Sums of squares for a spin-½ chain with YXY, XZ, ZX and YY terms

Each site n ∈ ℤ has a spin ½, with Pauli matrices Xₙ, Yₙ, Zₙ, and

H = Σₙ [−YₙXₙ₊₁Yₙ₊₂ + 2 (XₙZₙ₊₁ + ZₙXₙ₊₁) + 0.5 YₙYₙ₊₁].

Bound the ground-state energy per site, e, by writing H as a constant plus squares.

Bounds are rounded outwards (lower ones down, upper ones up), but values after ≈ are rounded to the nearest. Gaps come from the printed numbers.

Term by term, e ≥ −5.5. Anticommuting terms do better, with a term shared among its translates where that helps: (X₁Z₂ + X₂Z₃)² = 2 and (Z₁X₂ − Y₂X₃Y₄ + Z₂X₃)² = 3, which leaves 0.5Y₁Y₂, so e ≥ −√2 − √3 − 0.5 ≥ −3.647.

A square A†A has a nonnegative mean, and a Pauli string's lies in [−1, 1]. Write ≃ for equality once summed over translates.
A = 7 + 4X₂Z₃ + 2Z₂X₃ + 2Z₃X₄ − X₁X₃ − 2Y₃X₄Y₅ has A†A = 78 − 4X₁Z₂ + 56X₂Z₃ + 16Y₂Y₃ + 28Z₂X₃ + 28Z₃X₄ − 14X₁X₃ + 16X₂X₄ − 28Y₃X₄Y₅ ≃ 78 + 52X₁Z₂ + 16Y₁Y₂ + 56Z₁X₂ + 2X₁X₃ − 28Y₁X₂Y₃.
The summand of H is then ≃ (1/28) A†A − 39/14 + (1/7) X₁Z₂ − (1/14) Y₁Y₂ − (1/14) X₁X₃, so e ≥ −39/14 − 1/7 − 1/14 − 1/14 = −43/14 ≈ −3.0714.

A better choice:
B = 6 + 2X₂Z₃ + Y₂Y₃ + 3Z₂X₃ + 3Z₃X₄ − X₁X₃ − 2Y₃X₄Y₅ has B†B = 64 − 6X₁Z₂ + 30X₂Z₃ + 24Y₂Y₃ + 40Z₂X₃ + 36Z₃X₄ − 12X₁X₃ + 12X₂X₄ − 24Y₃X₄Y₅ − 4Y₂X₄Y₅ ≃ 64 + 24X₁Z₂ + 24Y₁Y₂ + 76Z₁X₂ − 24Y₁X₂Y₃ − 4Y₁X₃Y₄.
C = 6 + 5X₂Z₃ + Y₂Y₃ + 4X₃Z₄ + Z₁Z₃ − 2Y₁X₂Y₃ has C†C = 83 + 10Z₁X₂ + 60X₂Z₃ + 12Y₂Y₃ + 10Z₂X₃ + 48X₃Z₄ + 12Z₁Z₃ + 4X₁X₂X₃ − 24Y₁X₂Y₃ ≃ 83 + 108X₁Z₂ + 12Y₁Y₂ + 20Z₁X₂ + 12Z₁Z₃ + 4X₁X₂X₃ − 24Y₁X₂Y₃.
D = 3 + 5iZ₁Y₂ + 7iX₂Y₃ − 11iY₂Z₃ − 8Y₃Y₄ − 4Z₃X₄ + 3X₄Z₅ + 5iY₁Z₃ has D†D = 318 − 110Y₁Y₂ + 154Z₂X₃ + 64X₃Z₄ − 48Y₃Y₄ − 24Z₃X₄ + 18X₄Z₅ − 110Z₁Z₃ − 24Z₃Z₅ − 56X₂X₃X₄ − 176Y₂X₃Y₄ + 80Y₁X₃Y₄ ≃ 318 + 82X₁Z₂ − 158Y₁Y₂ + 130Z₁X₂ − 134Z₁Z₃ − 56X₁X₂X₃ − 176Y₁X₂Y₃ + 80Y₁X₃Y₄.
The summand of H is then ≃ 0.0211 B†B + 0.0131 C†C + 0.00103 D†D − 2.76524 − 0.00566 X₁Z₂ − 0.00086 Y₁Y₂ + 0.0005 Z₁X₂ − 0.01918 Z₁Z₃ + 0.00528 X₁X₂X₃ + 0.00208 Y₁X₂Y₃ + 0.002 Y₁X₃Y₄, so e ≥ −2.8008, after subtracting the sizes of the leftover strings.

Matrix-product states of bond dimension χ give e ≤ −2.478 (χ = 2), −2.535 (χ = 4) and −2.540 (χ = 8 to 32). From its unrounded means, the best has ⟨B†B⟩ = 4.5, ⟨C†C⟩ = 6.9 and ⟨D†D⟩ = 42.24. With their weights these contribute 0.095 + 0.090 + 0.044 = 0.229 to its excess of about 0.261 over −2.8008, and the leftover strings the rest. The best product state found has −2.000, which puts the correlation energy at about 0.540. Gaps to −2.540 below are fractions of that.

A semidefinite program finds the best squares built from all strings, of limited length, in a window of sites, with leftover terms of H bounded by their size:

most factors | most sites spanned | window | strings | e ≥ | gap | time
1 | 1 | 4 | 13 | −5.5 | 548% | 0.02 s
1 | 1 | 12 | 37 | −5.5 | 548% | 0.03 s
2 | 2 | 4 | 40 | −2.731 | 35% | 0.04 s
2 | 2 | 10 | 112 | −2.621 | 15% | 0.4 s
2 | 3 | 6 | 100 | −2.603 | 12% | 0.3 s
3 | 3 | 4 | 112 | −2.708 | 31% | 0.2 s
3 | 3 | 6 | 208 | −2.570 | 5.6% | 3 s
2 | 3 | 10 | 184 | −2.578 | 7.0% | 2 s

So −2.570 ≤ e ≤ −2.540. The lower bound comes from the row (3, 3, 6), by a separate certificate that is not printed. The row (2, 3, 6) falls from −2.603 to −2.631 when the squares may not use Yₙ anywhere, −2.617 without XₙXₙ₊₁, −2.616 without ZₙZₙ₊₁, −2.615 without YₙXₙ₊₁, −2.615 without XₙYₙ₊₁, −2.610 without ZₙXₙ₊₁, −2.610 without XₙZₙ₊₁ and −2.607 without the identity. Other strings, which it uses no more than these, were not tested.

uncertified mean | best row's optimum | trial state
YₙXₙ₊₁Yₙ₊₂ | 0.244 | 0.264
XₙZₙ₊₁ | −0.625 | −0.611
ZₙXₙ₊₁ | −0.625 | −0.611
YₙYₙ₊₁ | 0.353 | 0.334
ZₙZₙ₊₂ | 0.425 | 0.390
XₙXₙ₊₁Xₙ₊₂ | −0.081 | −0.067
YₙXₙ₊₂Yₙ₊₃ | 0.033 | 0.019